Weighted clusters for the transverse-field Ising ferromagnet on the bond-decorated Union Jack lattice, J = (−1, −1, −1), h = 1.5

Spins 1/2 with Pauli matrices X, Y, Z sit on the infinite Union Jack lattice with an extra site on every bond. Its 2D cell has eight sites (A, B, C1, C2, D1 to D4), and C1(−1,0) is C1 shifted by (−1,0) cells. Each cell's twelve bonds form three symmetry classes:
class 1, J₁ = −1: A–C1, A–C1(−1,0), A–C2, A–C2(0,1) (making a connected net)
class 2, J₂ = −1: A–D1, A–D2, A–D3, A–D4(−1,−1) (making four-arm stars)
class 3, J₃ = −1: B–D1, B–D2(0,1), B–D3(1,0), B–D4 (making four-arm stars)
H = Σ J ZᵢZⱼ − h Σ Xᵢ counts each bond once, with h = 1.5. Bound the ground-state energy per site, e.

Bounds are rounded outwards (lower ones down, upper ones up), and a tiny safety margin can shift even round values. Gaps and percentages come from the printed numbers.

Let z₁, z₂, z₃ be the means of ⟨ZZ⟩ over each class and x(A), x(B), x(C), x(D) those of ⟨X⟩ over each letter's sites. Then e = −0.5 z₁ − 0.5 z₂ − 0.5 z₃ − 0.1875 x(A) − 0.1875 x(B) − 0.375 x(C) − 0.75 x(D). A site's X term anticommutes with its half of its bonds, of norm 4 at an A site, 2 at a B site, 1 at a C site and 1 at a D site. Their squares add, so e ≥ −(1/8)√(1.5² + 4²) − (1/8)√(1.5² + 2²) − (1/4)√(1.5² + 1²) − (1/2)√(1.5² + 1²) ≥ −2.1986.

Any state bounds e from above. These repeat a unit along the given cell vectors, perhaps with commuting or disjoint gates on top, so that interval arithmetic can evaluate them on the infinite lattice.
optimized unit | repeated by | e ≤
eight unentangled spins | (1,0) (0,1) | −1.9390
eight spins with 12 commuting gates exp(−iθSᶻSᶻ), one a bond, in local axes | (1,0) (0,1) | −1.9452
one 16-site cluster | (1,1) (1,−1) | −1.9444
one 16-site cluster joined by three 4-site gates | (1,1) (1,−1) | −1.9459

For Anderson's cluster bound, spread one cell's total couplings, −4 for z₁, −4 for z₂, −4 for z₃, −1.5 for x(A), −1.5 for x(B), −3 for x(C) and −6 for x(D), over the matching terms in a cluster, to make an operator W. Averaged over its symmetry copies, ⟨W⟩ = 8e in the ground state, so e ≥ λ/8 for its lowest eigenvalue λ. The weights can be tuned, and other terms added with weights that cancel over equivalent places, since neither changes that average. These are five of 38 clusters tried with tuned weights, each the best trade-off of bound and simplicity in its size range, except IV, picked as a weaker contrast:
I, a hexagon: A, C1, A(1,0), D3(1,0), B, D1
II, a class-3 bond with three of its four neighbours and four further sites: B, D1, A, D2(0,1), D3(1,0), C1, C2(0,1), A(1,0), A(0,1)
III, B with its four neighbours and five further sites: B, D1, D4, D2(0,1), D3(1,0), A, A(1,0), A(0,1), C1, C2(0,1)
IV, A with its eight neighbours and two further sites: A, D1, D2, D3, D4(−1,−1), C1, C1(−1,0), C2, C2(0,1), B(−1,0), B(−1,−1)
V, B with its four neighbours and eight further sites: B, D1, D4, D2(0,1), D3(1,0), A, A(1,0), A(0,1), A(1,1), C1, C1(0,1), C2(0,1), C2(1,1)

The table has certified lower bounds on e, with the number of free weights in brackets. The gap is from a row's best bound to the best trial state's energy, relative to that energy's magnitude, 1.9459.
cluster | sites | bonds by class | equal weights | tuned weights | added pair terms | added three-site terms | gap | seconds
I | 6 | 2+2+2 | −1.9669 | none free | none free | none free | 1.1% | <0.1
II | 9 | 4+3+3 | −1.9559 | −1.9542 (5) | −1.9539 (20) | −1.9538 (84) | 0.41% | 2
III | 10 | 4+3+4 | −1.9710 | −1.9523 (7) | −1.9511 (39) | not run | 0.27% | 2
IV | 11 | 4+4+2 | −1.9953 | −1.9587 (6) | −1.9573 (51) | not run | 0.59% | 3
V | 13 | 8+4+4 | −1.9499 | none free | none free | not run | 0.21% | 2
The 10 sites of III beat the 11 of IV by 0.0062.

Number the sites of II from 1 to 9. Each row's terms share its weight evenly.
for | terms | equal weight | mean in a ground state of that W | tuned weight
z₁ | 3–6, 3–7 | −2 | 0.741 | −2.5
z₁ | 6–8, 7–9 | −2 | 0.729 | −1.5
z₂ | 2–3 | −4/3 | 0.728 | −2.4
z₂ | 4–9, 5–8 | −8/3 | 0.709 | −1.6
z₃ | 1–2 | −4/3 | 0.669 | −1.8
z₃ | 1–4, 1–5 | −8/3 | 0.659 | −2.2
x(A) | 3 | −0.5 | 0.284 | −1
x(A) | 8, 9 | −1 | 0.388 | −0.5
x(B) | 1 | −1.5 | 0.516 | −1.5
x(C) | 6, 7 | −3 | 0.639 | −3
x(D) | 2 | −2 | 0.657 | −3.2
x(D) | 4, 5 | −4 | 0.665 | −2.8
Equal weights let x(A) be 0.284 on site 3 but 0.388 on the equivalent site 8. Tuning gives these two terms the weights −1.0 and −0.25, and both means become 0.334 in a mixture of the tuned W's lowest states. With these rounded weights, interval Cholesky factorization proves W ≥ −15.6336, so e ≥ −1.9542.

The best lower bound is the table's entry for V with equal weights, whose certificate isn't printed. So −1.9499 ≤ e ≤ −1.9459, which is 0.0069 to 0.0109 below the unentangled state's −1.9390. Quantum Monte Carlo on 800 sites at temperature 1/10 gives an uncertified −1.9467 ± 0.0005.
uncertified mean | optimum of cluster V | best trial state | difference × coefficient in e
z₁ | 0.7470 | 0.7636 | −0.0083
z₂ | 0.7346 | 0.7397 | −0.0026
z₃ | 0.6762 | 0.6890 | −0.0064
x(A) | 0.2985 | 0.2528 | 0.0086
x(B) | 0.4885 | 0.4781 | 0.0020
x(C) | 0.6290 | 0.6164 | 0.0047
x(D) | 0.6499 | 0.6422 | 0.0058
The last column adds up to 0.0038, which differs from cluster V's gap of 0.0040 owing to rounding.

Retuning cluster III, without added terms, at other values of h gives these bounds, beside some of its uncertified means:
h | e ≥ | x(A) | x(B) | x(C) | x(D)
0 | −1.5001 | 0.00 | 0.00 | 0.00 | 0.00
0.5 | −1.5524 | 0.07 | 0.13 | 0.24 | 0.24
1 | −1.7051 | 0.16 | 0.29 | 0.46 | 0.46
2 | −2.2963 | 0.62 | 0.74 | 0.80 | 0.82
2.5 | −2.7171 | 0.81 | 0.87 | 0.90 | 0.91
3.5 | −3.6460 | 0.93 | 0.95 | 0.96 | 0.96
Used as a trial state at another h, the original ground state has energy e + (−0.125 x(A) − 0.125 x(B) − 0.25 x(C) − 0.5 x(D))(h − 1.5), which can't be below that row's bound. Since e ≤ −1.9459, h = 2 gives 0.125 x(A) + 0.125 x(B) + 0.25 x(C) + 0.5 x(D) ≤ (−2.2963 + 1.9459)/(−0.5) ≤ 0.701 and h = 1 gives 0.125 x(A) + 0.125 x(B) + 0.25 x(C) + 0.5 x(D) ≥ (−1.7051 + 1.9459)/0.5 ≥ 0.481.